Closed-form bounds for a C₂₁H₁₅ radical with four hexagons in the Hubbard model

The molecule is C₂₁H₁₅, with the SMILES [CH2]c1cccc2ccc3cc4ccc(C=C)cc4cc3c12. Its 21 carbons, numbered in that order, have one π orbital each, and the 24 bonds are 1–2–…–16, 17–18–19–20–21, 2–21, 6–21, 9–20, 11–18 and 14–17. The Hamiltonian is H = −t Σ hᵢⱼ + U Σ nᵢ↑nᵢ↓, where hᵢⱼ = Σσ (c†ᵢσ cⱼσ + h.c.) hops along a bond. Here t = 1 and U = 6, so energies are in units of t.

We bracket E₀, the lowest energy of this finite lattice model with 21 π electrons, from the bond graph and its spectrum. Working figures are rounded, while bounds come from interval arithmetic.

Bounds are rounded outwards (lower ones down, upper ones up), and working figures to the nearest. Gaps and percentages come from the printed bounds, and a percentage after “at least” is rounded down.

The graph is bipartite, with the 11 atoms 1, 3, 5, 7, 9, 11, 13, 15, 17, 19 and 21 on one sublattice and 10 on the other, so by Lieb's theorem the ground state has spin 1/2. Its adjacency matrix A has one zero eigenvalue, and the others are ±x, where y = x² solves y¹⁰ − 24y⁹ + 241y⁸ − … + 99 = 0. So x = 2.5091, 2.2459, 1.8826, 1.5959, 1.4584, 1.3127, 1.0898, 0.8818, 0.7593 and 0.4207. Dropping the repulsion gives E₀ ≥ −2Σx ≥ −28.313.

At half filling the repulsion equals 3Σ(nᵢ − 1)². Give each atom all of its repulsion and half of each hop. Its d neighbours act as one orbital with hopping √d/2, so that star's lowest energy is 1.5 − √(2.25 + d). With two of degree 1, 11 of degree 2 and eight of degree 3, E₀ ≥ −2×0.3028 − 11×0.5616 − 8×0.7913 = −13.1136.

Langer and Mattis's bound splits H − 31.5 by spin, into two copies of Tσ + 1.5Σsᵢ(nᵢσ − ½), where Tσ is one spin's hopping and sᵢ = 2nᵢ,−σ − 1 = ±1 is conserved. With s the diagonal matrix of those signs, each is at least −½tr√(A² + 2.25 − 1.5(As + sA)). Changing sign on one sublattice reverses only the last term, so by concavity it can be dropped:
E₀ ≥ 31.5 − tr√(A² + 2.25) ≈ 31.5 − 2(2.9233 + 2.7008 + 2.4071 + 2.1902 + 2.0921 + 1.9933 + 1.8541 + 1.7400 + 1.6812 + 1.5579) − 1.5 = −12.2800, and the certified bound is E₀ ≥ −12.281.

Counting closed walks avoids the eigenvalues. From tr A² = 48, Jensen's inequality gives E₀ ≥ 31.5 − 21√(16/7 + 2.25) ≥ −13.225. The graph has 24 bonds, 35 two-bond paths, 50 three-bond paths, eight three-armed stars and four 6-cycles, so tr A⁴ = 2×24 + 4×35 = 188 and tr A⁶ = 2×24 + 12×35 + 6×50 + 12×8 + 12×4 = 912. The Gauss rule with these moments of y = x² has nodes at the roots of 411y² − 2532y + 2108, 0.9924 and 5.1682, with weights 14.4959 and 6.5041. It can only overestimate √(y + 2.25), whose fourth derivative is negative, so E₀ ≥ −12.318, which recovers 96% of the 0.944 that Jensen lost.

For upper bounds, let the two spins fill the negative levels of −A with opposite staggered potentials ±Δ. At Δ = 2.6, with ω = √(x² + Δ²), each eigenvalue ±x contributes −x²/ω to the hopping energy and Δ/ω to the total staggered moment.

x | eigenvalues | ω | x²/ω | Δ/ω
2.5091 | 2 | 3.6133 | 1.7423 | 0.7196
2.2459 | 2 | 3.4357 | 1.4681 | 0.7568
1.8826 | 2 | 3.2100 | 1.1041 | 0.8100
1.5959 | 2 | 3.0507 | 0.8349 | 0.8523
1.4584 | 2 | 2.9811 | 0.7135 | 0.8722
1.3127 | 2 | 2.9126 | 0.5916 | 0.8927
1.0898 | 2 | 2.8192 | 0.4213 | 0.9222
0.8818 | 2 | 2.7455 | 0.2832 | 0.9470
0.7593 | 2 | 2.7086 | 0.2129 | 0.9599
0.4207 | 2 | 2.6338 | 0.0672 | 0.9872
0.0000 | 1 | 2.6000 | 0.0000 | 1.0000

The hopping energy is −14.8782, and the moment per atom is m = 0.87809. Each atom's double occupancy is (1 − mᵢ²)/4, and uneven moments only lower the total, so this spin-density wave's repulsion is at most 31.5(1 − m²) ≈ 7.2122, and E₀ ≤ −7.665. A self-consistent unrestricted determinant reaches −7.694, with |n↑ − n↓| = 0.95 (1), 0.94 (16), 0.89 (3, 4, 5, 7, 8, 10, 12, 13, 15, 17, 19), 0.85 (21) and 0.84 (2, 6, 9, 11, 14, 18, 20) on the atoms in brackets.

A product of singlets puts the six-electron ground state on the hexagons {2, 3, 4, 5, 6, 21} and {9, 10, 11, 18, 19, 20} (at most −2.6485 each) and the two-electron one on 7–8, 12–13, 14–17 and 15–16 (3 − √13 = −0.6056 each), and leaves one electron on atom 1. The other eight bonds average to zero, so E₀ ≤ −7.719.

With the product of singlets, −12.281 ≤ E₀ ≤ −7.719, a gap of 59% of that state's binding energy from separate atoms. A matrix-product state of bond dimension 200 reaches −9.694, so at least 43% of that gap is on the upper side. Redoing the closed-form constructions at other U gives:

U | E₀ ≥ | ≤ spin-density wave | ≤ product of singlets | gap to the best of these
0.5 | −25.956 | −25.693 | −21.612 | 1.0%
1 | −23.871 | −23.083 | −19.448 | 3.4%
2 | −20.403 | −17.962 | −15.763 | 14%
4 | −15.492 | −10.967 | −10.651 | 41%
8 | −10.071 | −5.854 | −5.984 | 68%
16 | −5.680 | −2.981 | −3.105 | 83%